Quantum Max Cut on a graph with 13 vertices and 24 edges, with weights

On 13 qubits, hᵢⱼ = (1 − SWAPᵢⱼ)/2 projects on a singlet. Bound the top eigenvalue λ of Σ w hᵢⱼ over the 24 edges:
w = 3 on 8–11, 10–11, 11–12
w = 2 on 1–2, 1–12, 2–9, 2–12, 3–4, 3–8, 4–8, 4–13, 5–6, 5–10, 6–7, 6–10, 7–12, 8–9, 10–13
w = 1 on 1–6, 2–3, 4–5, 7–8, 9–10, 12–13

Bounds are rounded outwards (lower ones down, upper ones up). Percentages come from the printed bounds, and the share of λ that the matching achieves is rounded down.

Any state's score bounds λ from below. A maximum cut, {1,3,5,7,9,11,13} | {2,4,6,8,10,12}, misses 2–12, 4–8, 6–10, and scores 39/2 as a product state. Singlets on the matching 1–2, 4–13, 5–10, 6–7, 8–9, 11–12 leave 1/4 on the other edges, and score 13 + 32/4 = 21.

From above, a star of d edges has Σh ≤ (d+1)/2, so the positive parts of 2⟨h⟩ − 1 form a fractional matching. Its dual, yᵢ + yⱼ ≥ w with y = 2 on {2,4,6,8,10,12} and 1 on {11} (0 elsewhere), gives λ ≤ (45 + 13)/2 = 29.

Squares of Hermitian operators are nonnegative, and expand by h² = h and {hᵢⱼ, hᵢₖ} = (hᵢⱼ + hᵢₖ − hⱼₖ)/2. Images are under the 3 symmetries generated by (1 3 5)(2 4 6)(7 9 13)(8 10 12).
  (9 − 4(h₁,₂ + h₂,₃) − 5h₂,₉ − 2h₂,₁₂)² = 81 − 34(h₁,₂ + h₂,₃) − 40h₂,₉ − 19h₂,₁₂ − 8h₁,₃ − 10(h₁,₉ + h₃,₉) − 4(h₁,₁₂ + h₃,₁₂) − 5h₉,₁₂, weight 3, 3 images
  (6 − 4h₂,₉ − 3h₈,₉ − 2h₉,₁₀)² = 36 − 22h₂,₉ − 18h₈,₉ − 13h₉,₁₀ − 6h₂,₈ − 4h₂,₁₀ − 3h₈,₁₀, weight 4, 3 images
  (2 − (h₈,₁₁ + h₁₀,₁₁ + h₁₁,₁₂))² = 4 − 2(h₈,₁₁ + h₁₀,₁₁ + h₁₁,₁₂) − 0.5(h₈,₁₀ + h₈,₁₂ + h₁₀,₁₂), weight 88
  (6 − 2h₁,₁₂ − (h₂,₁₂ + h₁₂,₁₃) − 3(h₇,₁₂ + h₁₁,₁₂))² = 36 − 12h₁,₁₂ − 6.5(h₂,₁₂ + h₁₂,₁₃) − 16.5(h₇,₁₂ + h₁₁,₁₂) − (h₁,₂ + h₁,₁₃) − 3(h₁,₇ + h₁,₁₁) − 1.5(h₂,₇ + h₂,₁₁ + h₇,₁₃ + h₁₁,₁₃) − 0.5h₂,₁₃ − 4.5h₇,₁₁, weight 8, 3 images
  (3 − 2(h₁,₂ + h₁,₁₂ + h₂,₁₂))² = 9 − 6(h₁,₂ + h₁,₁₂ + h₂,₁₂), weight 16, 3 images
The weighted sum is ≥ 0, with constant 3×3×81 + 3×4×36 + 88×4 + 3×8×36 + 3×16×9 = 2809. Dropping non-edges, each coefficient of −h should reach 103w:
  1–2, 3–4, 5–6: 3×34 + 8×1 + 16×6 = 206
  1–6, 2–3, 4–5: 3×34 = 102, short by 1 each
  1–12, 3–8, 5–10: 3×4 + 8×12 + 16×6 = 204, short by 2 each
  2–9, 4–13, 6–7: 3×40 + 4×22 = 208
  2–12, 4–8, 6–10: 3×19 + 8×6.5 + 16×6 = 205, short by 1 each
  7–8, 9–10, 12–13: 4×13 + 8×6.5 = 104
  7–12, 8–9, 10–13: 4×18 + 8×16.5 = 204, short by 2 each
  8–11, 10–11, 11–12: 88×2 + 8×16.5 = 308, short by 1 each
Since h ≤ 1, λ ≤ (2809 + 21)/103 < 27.4758.

Diagonalization certifies 24.9381 ≤ λ ≤ 24.9382. Measured from the lower end, the stars are 16% off and these squares 10%. At level k of a hierarchy, a semidefinite program finds the best sum of squares of degree-k polynomials in Paulis or swaps:
  Pauli level 1 (26 moments): λ ≤ 36.0001, 44% off
  swap level 1 (741 moments, 0.3 s): λ ≤ 25.4879, 2.2% off
  Pauli level 2 (741 moments, 1 s): λ ≤ 25.1819, 0.98% off

Uncertified ⟨h⟩ at swap level 1 (in brackets, the top eigenstate), for one edge of each symmetry class: 0.65 (0.65) on 1–2, 0.51 (0.53) on 1–6, 0.57 (0.59) on 1–12, 0.74 (0.73) on 2–9, 0.20 (0.11) on 2–12, 0.44 (0.47) on 7–8, 0.64 (0.62) on 7–12, 0.64 (0.63) on 8–11.

Total spin 13/2 scores 0. For each lower total spin S, the top eigenvalue, and its bound from swap level 1 with ⟨hS²⟩ = S(S+1)⟨h⟩ imposed:
  S = 11/2, irrep [12,1], dimension 13 − 1 = 12: x/2 ≈ 7.748, where x⁴ − 36x³ + 451x² − 2342x + 4290 = 0; bound 7.749
  S = 9/2, irrep [11,2], dimension 78 − 13 = 65: 13.271; bound 13.876
  S = 7/2, irrep [10,3], dimension 286 − 78 = 208: 18.355; bound 18.820
  S = 5/2, irrep [9,4], dimension 715 − 286 = 429: 20.946; bound 22.155
  S = 3/2, irrep [8,5], dimension 1287 − 715 = 572: 23.431; bound 24.450
  S = 1/2, irrep [7,6], dimension 1716 − 1287 = 429: 24.938; bound 25.435
Only S = 1/2 has a bound reaching λ.

By the printed squares alone, the matching achieves 21/27.4758 ≥ 76.4% of λ.